Testing whether energies add for a three-term power-law potential in five dimensions

(a) A particle in five dimensions has H = −∇² + V with V = 9r⁴ − r − 2/r (ħ²/2m = 1). E₀ is its lowest energy. The ground state has no node, so work among radial states. Here ∇²ψ = ψ″ + 4ψ′/r, with weight r⁴. Let e₁ and e₂ be the corresponding energies with V replaced by V₁ = −2/r and by V₂ = 9r⁴ − r. Prove or refute the claim E₀ ≥ e₁ + e₂.
(b) A particle in five dimensions has H = −∇² + V with V = 9r⁴ − r − 2/r (ħ²/2m = 1). E₀ is its lowest energy with angular momentum ℓ = 1. Writing ψ = rYf(r), with Y a spherical harmonic, makes f a radial function in 7 dimensions, with ∇²f = f″ + 6f′/r and weight r⁶. Let e₁ and e₂ be the corresponding energies with V replaced by V₁ = −2/r and by V₂ = 9r⁴ − r. Prove or refute the claim E₀ ≥ e₁ + e₂.
(c) A particle in five dimensions has H = −∇² + V with V = 9r⁴ − r − 2/r (ħ²/2m = 1). E₀ is its lowest energy with angular momentum ℓ = 3. Writing ψ = r³Yf(r), with Y a spherical harmonic, makes f a radial function in 11 dimensions, with ∇²f = f″ + 10f′/r and weight r¹⁰. Let e₁ and e₂ be the corresponding energies with V replaced by V₁ = −2/r and by V₂ = 9r⁴ − r. Prove or refute the claim E₀ ≥ e₁ + e₂.

Bounds are rounded outwards (lower ones down, upper ones up). Percentages and bounds on e₁ + e₂ come from the rounded numbers as printed.

(a) Adding the two Hamiltonians counts the kinetic energy twice, so the claim is not automatic. For real W(r), integrating ‖ψ′ + Wψ‖² by parts gives H = A†A + U, with A = d/dr + W and U = V + div W − W², where div W = W′ + 4W/r (it is enough to treat ψ that vanish near r = 0). As A†A ≥ 0, H ≥ inf U, and a number lies under U if the difference can be written with no negative term.

For V₁. With W = a, U = −a² + (4a − 2)/r, and inf U is largest near a = 0.500. For W = 1/2,
  div W = 2/r and W² = 1/4
  U = −1/4
so e₁ ≥ −1/4 = −0.25.

For V₂. With W = br² + a, U = (9 − b²)r⁴ − 2abr² + (6b − 1)r − a² + 4a/r, and inf U is largest near a = 1.06 and b = 2.95. For W = 29r²/10 + 1,
  div W = 87r/5 + 4/r and W² = 841r⁴/100 + 29r²/5 + 1
  U = 59r⁴/100 − 29r²/5 + 82r/5 − 1 + 4/r
  r(U − 40/3) = 59r⁵/100 − 29r³/5 + 82r²/5 − 43r/3 + 4 = (r − 2/3)²[(49/64)(r − 24/7)² + 59r³/100 + 101r²/4800] + 71r³/300 + 34r²/675 ≥ 0
so e₂ ≥ 40/3 > 13.33.

For V. The state ψ = e^(−a²r²/2) has ⟨rⁿ⁺²⟩/⟨rⁿ⟩ = (n + 5)/(2a²) and ⟨r⟩ = 8/(3√π·a), and kinetic energy 5a²/2. So ⟨H⟩ = 5a²/2 + 315/(4a⁴) − 8/(3√π·a) − 8a/(3√π), which has a minimum near a = 2.03, and a = 2 gives E₀ ≤ 10 + 315/64 − 4/(3√π) − 16/(3√π) < 11.17.

So E₀ ≤ 11.17 < 13.08 ≤ e₁ + e₂, and the claim is false. Numerically (uncertified) e₁ ≈ −0.250, e₂ ≈ 14.016 and E₀ ≈ 11.073, so the sum is off by 26% of the kinetic energy (10.3).

(b) For real W(r), integrating ‖f′ + Wf‖² by parts gives H = A†A + U, with A = d/dr + W and U = V + div W − W², where div W = W′ + 6W/r (it is enough to treat f that vanish near r = 0).

For V₁. With W = a, U = −a² + (6a − 2)/r, and inf U is largest near a = 0.333. For W = 1/3,
  div W = 2/r and W² = 1/9
  U = −1/9
so e₁ ≥ −1/9 > −0.12.

For V₂. With W = br² + a, U = (9 − b²)r⁴ − 2abr² + (8b − 1)r − a² + 6a/r, and inf U is largest near a = 1.27 and b = 2.96. For W = 23r²/8 + 11/8,
  div W = 23r + 33/(4r) and W² = 529r⁴/64 + 253r²/32 + 121/64
  U = 47r⁴/64 − 253r²/32 + 22r − 121/64 + 33/(4r)
  r(U − 169/8) = 47r⁵/64 − 253r³/32 + 22r² − 1473r/64 + 33/4 = (r − 1)²[(r − 1)²(47r/64 + 29/10) + (3/80)(r − 17/2)²] + (225/64)(r − 13/15)² ≥ 0
so e₂ ≥ 169/8 > 21.12.

For V. The state f = e^(−a²r²/2) has ⟨rⁿ⁺²⟩/⟨rⁿ⟩ = (n + 7)/(2a²) and ⟨r⟩ = 16/(5√π·a), and kinetic energy 7a²/2. So ⟨H⟩ = 7a²/2 + 567/(4a⁴) − 16/(5√π·a) − 32a/(15√π), which has a minimum near a = 2.10, and a = 21/10 gives E₀ ≤ 3087/200 + 2500/343 − 32/(21√π) − 112/(25√π) < 19.34.

So E₀ ≤ 19.34 < 21.00 ≤ e₁ + e₂, and the claim is false. Numerically (uncertified) e₁ ≈ −0.111, e₂ ≈ 21.671 and E₀ ≈ 19.218, so the sum is off by 15% of the kinetic energy (15.3).

(c) For real W(r), integrating ‖f′ + Wf‖² by parts gives H = A†A + U, with A = d/dr + W and U = V + div W − W², where div W = W′ + 10W/r (it is enough to treat f that vanish near r = 0).

For V₁. With W = a, U = −a² + (10a − 2)/r, and inf U is largest near a = 0.200. For W = 1/5,
  div W = 2/r and W² = 1/25
  U = −1/25
so e₁ ≥ −1/25 = −0.04.

For V₂. With W = br² + a, U = (9 − b²)r⁴ − 2abr² + (12b − 1)r − a² + 10a/r, and inf U is largest near a = 1.64 and b = 2.96. For W = 29r²/10 + 17/10,
  div W = 174r/5 + 17/r and W² = 841r⁴/100 + 493r²/50 + 289/100
  U = 59r⁴/100 − 493r²/50 + 169r/5 − 289/100 + 17/r
  r(U − 193/5) = 59r⁵/100 − 493r³/50 + 169r²/5 − 4149r/100 + 17 = (r − 1)²[(r − 2)²(59r/100 + 177/50) + 371r/100 + 59/100] + (169/100)(r − 15/13)² ≥ 0
so e₂ ≥ 193/5 = 38.6.

For V. The state f = e^(−a²r²/2) has ⟨rⁿ⁺²⟩/⟨rⁿ⟩ = (n + 11)/(2a²) and ⟨r⟩ = 256/(63√π·a), and kinetic energy 11a²/2. So ⟨H⟩ = 11a²/2 + 1287/(4a⁴) − 256/(63√π·a) − 512a/(315√π), which has a minimum near a = 2.22, and a = 9/4 gives E₀ ≤ 891/32 + 9152/729 − 1024/(567√π) − 128/(35√π) < 37.32.

So E₀ ≤ 37.32 < 38.56 ≤ e₁ + e₂, and the claim is false. Numerically (uncertified) e₁ ≈ −0.040, e₂ ≈ 39.100 and E₀ ≈ 37.105, so the sum is off by 7.3% of the kinetic energy (26.9).